Lower bounds from spin-reflection positivity for a 12-site piece of the square lattice in the Hubbard model

The sites, with one orbital each, lie on a square grid:

 1   2
 3   4   5   6
     7       8
     9  10  11  12

The 13 nearest-neighbour bonds are 1–2, 3–4–5–6, 9–10–11–12, 1–3, 2–4, 4–7, 6–8, 7–9 and 8–11. The Hamiltonian is H = −Σ tᵢⱼhᵢⱼ + U Σ nᵢ↑nᵢ↓, where hᵢⱼ = Σσ (c†ᵢσ cⱼσ + h.c.) hops along a bond. The hopping tᵢⱼ is 0.5 on 1–2 and 1–3, and 1 on the other bonds, with U = 6.

E(M) is the lowest energy of this finite lattice model with 12 electrons and Sᶻ = M, that is, with total spin at least M. We certify these energies and the spin gap.

Bounds are rounded outwards (lower ones down, upper ones up), unless marked ≈. Differences and percentages come from the printed numbers.

Sites 2, 3, 5, 7, 8, 10 and 12 form one sublattice, against five in the other, and we start from half the difference, M = 1. Exchange particles and holes for the down spins, with a sign on one sublattice. A state becomes a 792×792 matrix W, indexed by the occupations a of seven up electrons and b of seven down holes. H acts as L(W) = TW + WT + D∘W, where T is the spinless hopping, ∘ multiplies entries, and D(a, b) = 42 − 6a·b. The cross term is minus a Gram matrix.

Replacing a Hermitian W by |W| can't raise that term and changes no other, so some lowest state has W₀ ⪰ 0 (Lieb). If W ≻ 0 and L(W) ⪰ eW, then E(1) tr(W₀W) = tr(W₀L(W)) ≥ e tr(W₀W). This matrix form of Barta's bound needs only 792×792 factorizations for 627,264 amplitudes. The one-electron levels are ±2.265, ±1.873, ±1.414, ±0.890, ±0.265 and 0 (twice). W = 1 has L(W) = 2T, so the lowest seven give e ≈ 2×(−6.707) = −13.414. The best determinant found gives −3.68146 and a converged Lanczos vector −4.54542. Errors below are measured from the latter, as shares of the correlation energy between the two, 0.86396.

The matrix exp(−βT) is a projected spin-density-wave state, and multiplying its entries by exp(−gD), a Gutzwiller factor, keeps it positive. With tr W² = 1 and δ = 10⁻⁷ added to the diagonal, the largest e and the Rayleigh quotient bracket E(1) (a dash is below −100):

β | g = 0 | g = 0.05 | g = 0.1 | g = 0.2 | g = 0.3
0.15 | [−8.6, −2.7] | [−9.6, −2.2] | [−10.5, −1.7] | [−11.7, −1.0] | [−12.5, −0.5]
0.3 | [−7.0, −3.79] | [−6.9, −3.4] | [−8.2, −2.9] | [−10.2, −1.8] | [−11.5, −1.1]
0.4 | [−19, −3.77] | [−5.9, −3.87] | [−7.0, −3.5] | [−9.3, −2.3] | [−11.0, −1.4]
0.7 | [−94, −2.4] | [−21, −3.76] | [−6.3, −4.16] | [−7.4, −3.3] | [−9.6, −2.1]
1.5 | [–, 0.7] | [−49, −1.9] | [−17, −3.55] | [−7.8, −4.09] | [−8.4, −3.0]
3 | [–, 2.4] | [−64, −0.6] | [−28, −2.6] | [−13.0, −3.91] | [−10.7, −3.1]

The best lower bound here, at β = 0.4 and g = 0.05, errs by 157%, and the best upper bound, at β = 0.7 and g = 0.1, by 45%. Lanczos vectors grown from W = 1 needn't be positive, so δ is tuned for their lower bounds.

steps | least eigenvalue of W | δ | E(1) ≥ | error | E(1) ≤ | error
4 | −0.007 | 0.03 | −6.53 | 230% | −3.886 | 76%
8 | −0.006 | 0.03 | −6.80 | 261% | −4.363 | 21%
12 | −0.005 | 0.03 | −8.26 | 430% | −4.476 | 8.0%
16 | −0.003 | 0.03 | −8.98 | 513% | −4.513 | 3.8%
24 | −0.001 | 0.003 | −7.99 | 399% | −4.5356 | 1.1%
32 | −4×10⁻⁴ | 0.003 | −6.74 | 254% | −4.54468 | 0.086%
48 | −4×10⁻⁶ | 3×10⁻⁵ | −4.88 | 39% | −4.54541 | 0.0012%

After 144 Lanczos steps, W's eigenvalues begin 0.610, 0.249, 0.214, 0.195 and 0.184. With δ = 10⁻⁹ it proves −4.54544 ≤ E(1) ≤ −4.54542, in 5.4 s. Other sectors go the same way.

M | size of W | free electrons | E(M) ≥ | E(M) ≤ | E(M) − E(M − 1)
0 | 924 | −13.414 | −4.5455 | −4.5454 | –
1 | 792 | −13.414 | −4.5455 | −4.5454 | [−0.0001, 0.0001]
2 | 495 | −12.884 | −4.3888 | −4.3887 | [0.1566, 0.1568]
3 | 220 | −11.104 | −3.7656 | −3.7655 | [0.6231, 0.6233]
4 | 66 | −8.276 | −2.8970 | −2.8969 | [0.8685, 0.8687]
5 | 12 | −4.530 | −1.5810 | −1.5809 | [1.3159, 1.3161]
6 | 1 | 0.000 | 0.0000 | 0.0000 | [1.5809, 1.5810]

So E(1) belongs to a triplet, no state lies more than 0.0001 below it, and the lowest state of higher spin is 0.1566 to 0.1568 above it, against 0.530 for free electrons.